Quantum Max Cut on a graph with 14 vertices and 22 edges

On 14 qubits, hᵢⱼ = (1 − SWAPᵢⱼ)/2 projects on a singlet. Bound the top eigenvalue λ of Σ hᵢⱼ over the 22 edges 1–2, 1–6, 2–3, 2–5, 3–4, 3–11, 4–5, 5–6, 6–7, 7–8, 7–10, 7–12, 8–9, 8–10, 9–10, 9–13, 10–11, 11–12, 11–14, 12–13, 12–14, 13–14.

Bounds are rounded outwards (lower ones down, upper ones up). Percentages come from the printed bounds, and the share of λ that the matching achieves is rounded down.

Any state's score bounds λ from below. A maximum cut, {1,3,5,7,10,13,14} | {2,4,6,8,9,11,12}, misses 7–10, 8–9, 11–12, 13–14, and scores 18/2 as a product state. Singlets on the matching 1–6, 2–5, 3–4, 7–12, 8–10, 9–13, 11–14 leave 1/4 on the other edges, and score 7 + 15/4 = 10.75.

From above, a star of d edges has Σh ≤ (d+1)/2, so the positive parts of 2⟨h⟩ − 1 form a fractional matching. Its dual, yᵢ + yⱼ ≥ 1 with y = 1/2 on every vertex, gives λ ≤ (22 + 7)/2 = 14.5.

Squares of Hermitian operators are nonnegative, and expand by h² = h and {hᵢⱼ, hᵢₖ} = (hᵢⱼ + hᵢₖ − hⱼₖ)/2. Images are under (1 4)(2 5)(3 6)(7 11)(8 14)(9 13)(10 12).
  (3 − 2(h₁,₂ + h₁,₆))² = 9 − 6(h₁,₂ + h₁,₆) − 2h₂,₆, weight 20, 2 images
  (9 − 5h₁,₂ − 4(h₂,₃ + h₂,₅))² = 81 − 45h₁,₂ − 38(h₂,₃ + h₂,₅) − 10(h₁,₃ + h₁,₅) − 8h₃,₅, weight 4, 2 images
  (10 − 6h₁,₆ − 5h₅,₆ − 4h₆,₇)² = 100 − 57h₁,₆ − 50h₅,₆ − 42h₆,₇ − 15h₁,₅ − 12h₁,₇ − 10h₅,₇, weight 3, 2 images
  (6 − 3(h₈,₉ + h₉,₁₀) − 4h₉,₁₃)² = 36 − 16.5(h₈,₉ + h₉,₁₀) − 20h₉,₁₃ − 4.5h₈,₁₀ − 6(h₈,₁₃ + h₁₀,₁₃), weight 7, 2 images
  (4 − h₃,₁₁ − 2(h₁₀,₁₁ + h₁₁,₁₂ + h₁₁,₁₄))² = 16 − 4h₃,₁₁ − 7(h₁₀,₁₁ + h₁₁,₁₂ + h₁₁,₁₄) − (h₃,₁₀ + h₃,₁₂ + h₃,₁₄) − 2(h₁₀,₁₂ + h₁₀,₁₄ + h₁₂,₁₄), weight 43, 2 images
  (3 − 2(h₈,₉ + h₈,₁₀ + h₉,₁₀))² = 9 − 6(h₈,₉ + h₈,₁₀ + h₉,₁₀), weight 31, 2 images
The weighted sum is ≥ 0, with constant 2×20×9 + 2×4×81 + 2×3×100 + 2×7×36 + 2×43×16 + 2×31×9 = 4046. Dropping non-edges, each coefficient of −h should reach 301:
  1–2, 4–5: 20×6 + 4×45 = 300, short by 1 each
  1–6, 3–4: 20×6 + 3×57 = 291, short by 10 each
  2–3, 5–6: 4×38 + 3×50 = 302
  2–5: 2×4×38 = 304
  3–11, 6–7: 3×42 + 43×4 = 298, short by 3 each
  7–8, 11–14: 43×7 = 301
  7–10, 11–12: 43×7 = 301
  7–12, 10–11: 43×7 = 301
  8–9, 13–14: 7×16.5 + 31×6 = 301.5
  8–10, 12–14: 7×4.5 + 43×2 + 31×6 = 303.5
  9–10, 12–13: 7×16.5 + 31×6 = 301.5
  9–13: 2×7×20 = 280, short by 21
Since h ≤ 1, λ ≤ (4046 + 49)/301 < 13.6047.

Diagonalization certifies 12.6260 ≤ λ ≤ 12.6261. Measured from the lower end, the stars are 15% off and these squares 7.8%. At level k of a hierarchy, a semidefinite program finds the best sum of squares of degree-k polynomials in Paulis or swaps:
  Pauli level 1 (49 moments): λ ≤ 17.6875, 40% off
  swap level 1 (1582 moments, 1 s): λ ≤ 12.8712, 1.9% off
  Pauli level 2 (1582 moments, 2 s): λ ≤ 12.6958, 0.55% off

Uncertified ⟨h⟩ at swap level 1 (in brackets, the top eigenstate), for one edge of each symmetry class: 0.67 (0.64) on 1–2, 0.76 (0.80) on 1–6, 0.63 (0.63) on 2–3, 0.66 (0.67) on 2–5, 0.50 (0.41) on 3–11, 0.53 (0.49) on 7–8, 0.55 (0.69) on 7–10, 0.67 (0.65) on 7–12, 0.66 (0.87) on 8–9, 0.36 (0.15) on 8–10, 0.45 (0.43) on 9–10, 0.66 (0.44) on 9–13. The relaxation puts 7.510 on the 21 pairs within {1…7}, where a total spin ≥ 1/2 allows (7 − 1)(7 + 3)/8 = 7.5. That constraint with its symmetry images gains almost nothing.

By the printed squares alone, the matching achieves 10.75/13.6047 ≥ 79.0% of λ.